Torsional levels of 1-acetylpyrrole

Let φ be the O–C–N–C dihedral angle of 1-acetylpyrrole (SMILES CC(=O)n1cccc1). In cm⁻¹, on 2π-periodic functions,

H = −F d²/dφ² + V, F = 0.641, V = 1922 − 1995 cos 2φ + 73 cos 4φ.

V was fitted to MP2/def2-TZVP energies along a relaxed scan (rms error 7 cm⁻¹), and F to the inverse reduced moment of inertia; the rounded numbers define H. Let E₀ < E₁ < … be the levels whose states are even in φ and have period π. Bound the ground level E₀ and the spacings above it, and find what they prove about the shape of 1-acetylpyrrole. All claims are about this model, not about experiment.

Bounds, including derived ones, the tabulated min U and any figure marked "at least" or "at most", are rounded outwards (lower ones down, upper ones up). Percentages come from the printed numbers.

Between 0° and 90°, V peaks at 90° (3990.0). The well at 0° has V = 0.0000 and V″ = 6812.000, so its harmonic quantum is √(2·0.641·6812.000) = 93.4504 and its harmonic ground level 46.7252.

For any S(φ), Barta's inequality with exp S gives E₀ ≥ min U, where U = V − 0.641(S″ + S′²). A cosine series S makes U a polynomial in cos 2φ, whose minimum is checked by Sturm's theorem.

S = 18.1 cos 2φ gives U ≈ 1502.004 − 1948.592 cos 2φ + 492.996 cos 4φ, with the minimum 46.270 at 4°.

S = 23.52775 cos 2φ − 1.3343 cos 4φ gives a U with the minima 46.64057 at 0° and 46.64051 at 8°.

S = 25.9174 cos 2φ − 2.293231 cos 4φ + 0.1609045 cos 6φ gives a U with the minima 46.645827 at 3° and 46.645833 at 11°.

cosines in S | best min U found | distance to the upper bound 46.645951, relative to the zero-point energy 46.6 | time
1 | 46.26 | 0.83% | 80 ms
2 | 46.6405 | 0.012% | 100 ms
3 | 46.64582 | 0.00028% | 200 ms

Excited levels need another argument. Keep cos mφ for even m ≤ M. Within the omitted waves H ≥ 0.641m², and only the first 2 of them couple back, so a finite matrix bounds every level from below. That floor passes E₁ only from m ≈ √(232.6/0.641) = 19.0. The upper ends are Ritz values, and the results after this table use M = 60. Rows that would repeat the one above are left out.

M | E₀ | E₁ | time
10 | [−417, 71] | [90, 546] | 6 ms
20 | [−208, 47] | [47, 251] | 6 ms
30 | [46.6410, 46.6464] | [128, 233] | 10 ms
40 | [46.645950, 46.645951] | [232.576744, 232.576833] | 10 ms
50 | [46.645950, 46.645951] | [232.576812, 232.576813] | 20 ms

In this table Barta's bound with 3 cosines is passed at M = 40. The lowest harmonic level, 46.7252, is too high by at least 0.079.

With E₁ in [232.576812, 232.576813], the spacing E₁ − E₀ is 185.93 to 185.94. The same truncation works in the other sectors, where the bounds are subtracted before rounding. Among sin mφ with even m, the lowest level is 93.130 to 93.131 above E₀. Among cos mφ with odd m, the lowest level is at most 4×10⁻⁹ above E₀. Among sin mφ with odd m, the lowest level is 93.130 to 93.131 above E₀. E₀ is about 3943.4 below the lowest peak, at 90°.

Gaps and ratios use the printed bounds unless stated. Intermediate decimals and uncertified values are each rounded from full precision.